Classical Heisenberg spins on the rectangular lattice, with J₁, J₂, J₅ and J₆

The infinite rectangular lattice consists of the integer points (x, y), with metric R² = x² + 2y². Each site has a classical unit vector S in three dimensions, and H = Σ J Sᵢ·Sⱼ, counting each pair once, with couplings labelled by symmetry class.

class | R² | example | pairs per site
1 | 1 | (0,0) to (1,0) | 1
2 | 2 | (0,0) to (0,1) | 1
5 | 6 | (0,0) to (2,1) | 2
6 | 8 | (0,0) to (0,2) | 1

Bound the ground-state energy per site, E₀, for (J₁, J₂, J₅, J₆) = (8, 8, −7, −4), (4, −4, −3, 2), (4, 1, 1, 1) and (10, −4, 1, 1).

Decimal bounds are rounded outwards (lower ones down, upper ones up). The field that saturates the spins is rounded up, and gaps come from the printed bounds.

The Luttinger–Tisza method relaxes |S| = 1 on every site to ⟨|S|²⟩ = 1 on average. The energy is then a quadratic form in Fourier modes, so E₀ ≥ min λ(k), where λ is Λ = ½ Σ J e^(ik·r), summed over the separations r. Here k·r = ux + vy.
Λ = J₁ cos u + J₂ cos v + 2J₅ cos 2u cos v + J₆ cos 2v

Symmetric points of the zone give:
k₁ = (0°, 0°): J₁ + J₂ + 2J₅ + J₆
k₂ = (180°, 0°): J₂ + 2J₅ + J₆ − J₁
k₃ = (0°, 180°): J₁ − J₂ − 2J₅ + J₆
k₄ = (180°, 180°): J₆ − J₁ − J₂ − 2J₅

For (8, 8, −7, −4), in terms of each class's mean C = ⟨Sᵢ·Sⱼ⟩, the energy per site is E = 8C₁ + 8C₂ − 14C₅ − 4C₆ ≥ −34.
In floating point, λ = −2, −18, 10, −6 at the symmetric points. A numerical search suggests the line k = (q, 180°). Along it, with t = cos q, λ = 28t² + 8t − 26, which is least at t = −1/7, where it is −186/7. The least found is −186/7, at k = (98.2°, 180°). A grid of N steps along each reciprocal period misses at most B(2π/N)²/8, where B sums bounds on Λ's second derivatives in those phases. With B = 102, the grids N = 8, 64, 8192 (refined only where needed, in interval arithmetic) have the least λ = −26, −26.51513, −26.5714, and so prove E₀ ≥ −33.9, −26.639, −26.5715.
Coplanar spins at azimuth k·r on the site at r, with k = (98.2°, 180°), all at polar angle 90° (as whenever none is given), have C = (−0.142629, −1, 0.959314, 1) and E ≤ −26.5714. So −26.5715 ≤ E₀ ≤ −26.5714. Relative to the size of the upper bound, the gaps were 28% (bonds) and 0.00038% (Luttinger–Tisza, all from the grid and rounding). The lower bound used only ⟨|S|²⟩ = 1, so it holds for every mode. The uniform mode has eigenvalue −2, so at magnetization M, E ≥ −26.5715 + 24.5715M², and a field h ≥ 49.15, which adds −hM, saturates the spins.

For (4, −4, −3, 2), E = 4C₁ − 4C₂ − 6C₅ + 2C₆ ≥ −16. A squared sum of the spins a, b, c, … of a cluster is never negative, and averaging it over the cluster's symmetry images constrains these means. Brackets give the classes of its pairs. Elaborate squares can do better than simple ones, but are listed only where they match the best bound from λ.
On the triangle a (0,0), b (2,1), c (0,2) [ab, bc in class 5; ac in 6], ⟨|2b − a − c|²⟩ = 6 − 8C₅ + 2C₆, so L₁ = 3 − 4C₅ + C₆ ≥ 0.
On the straight row a (0,0), b (0,1), c (0,2) [ab, bc in 2; ac in 6], ⟨|2b − a − c|²⟩ = 6 − 8C₂ + 2C₆, so L₂ = 3 − 4C₂ + C₆ ≥ 0. So E + 12 = (3/2)L₁ + (1/2)L₂ + 4(1 + C₁) + 2(1 − C₂) ≥ 0.
Here λ = −4, −12, 16, 8 at the symmetric points. The least found is −12, at k₂.
Collinear spins with k = (180°, 0°) have C = (−1, 1, 1, 1) and E = −12. So E₀ = −12. The gaps were 33% (bonds) and 0 (squares).

For (4, 1, 1, 1), E = 4C₁ + C₂ + 2C₅ + C₆ ≥ −8.
On the sites of L₂, L₃ = ⟨|2a + 3b + 2c|²⟩ = 17 + 24C₂ + 8C₆ ≥ 0.
On the sites of L₁, L₄ = ⟨|2a + 3b + 2c|²⟩ = 17 + 24C₅ + 8C₆ ≥ 0. So E + 49/8 = (1/24)L₃ + (1/12)L₄ + 4(1 + C₁) ≥ 0.
Here λ = 8, 0, 2, −6 at the symmetric points. A numerical search suggests the line k = (180°, q). Along it, with t = cos q, λ = 2t² + 3t − 5, which is least at t = −3/4, where it is −49/8. The least found is −49/8, at k = (180°, 138.6°).
Coplanar spins with k = (180°, 138.6°) have C = (−1, −0.75011107, −0.75011107, 0.12533323) and E ≤ −6.1249. So −49/8 ≤ E₀ ≤ −6.1249. The gaps were 31% (bonds) and 0.0016% (squares, at the level of rounding).

For (10, −4, 1, 1), E = 10C₁ − 4C₂ + 2C₅ + C₆ ≥ −17. Better, E + 15 = L₂ + 10(1 + C₁) + 2(1 + C₅) ≥ 0.
Here λ = 9, −11, 13, −7 at the symmetric points. A numerical search suggests the line k = (180°, q). Along it, with t = cos q, λ = 2t² − 2t − 11, which is least at t = 1/2, where it is −23/2. The least found is −23/2, at k = (180°, 60°). With B = 28, the grids N = 8, 64, 8192 have the least λ = −11.4142, −11.4984, −23/2, and so prove E₀ ≥ −13.6, −11.533, −11.5001.
Coplanar spins with k = (180°, 60°) have C = (−1, 1/2, 1/2, −1/2) and E = −23/2. So −11.5001 ≤ E₀ ≤ −23/2. The gaps were 48% (bonds), 30% (squares) and 0.00087% (Luttinger–Tisza, all from the grid and rounding).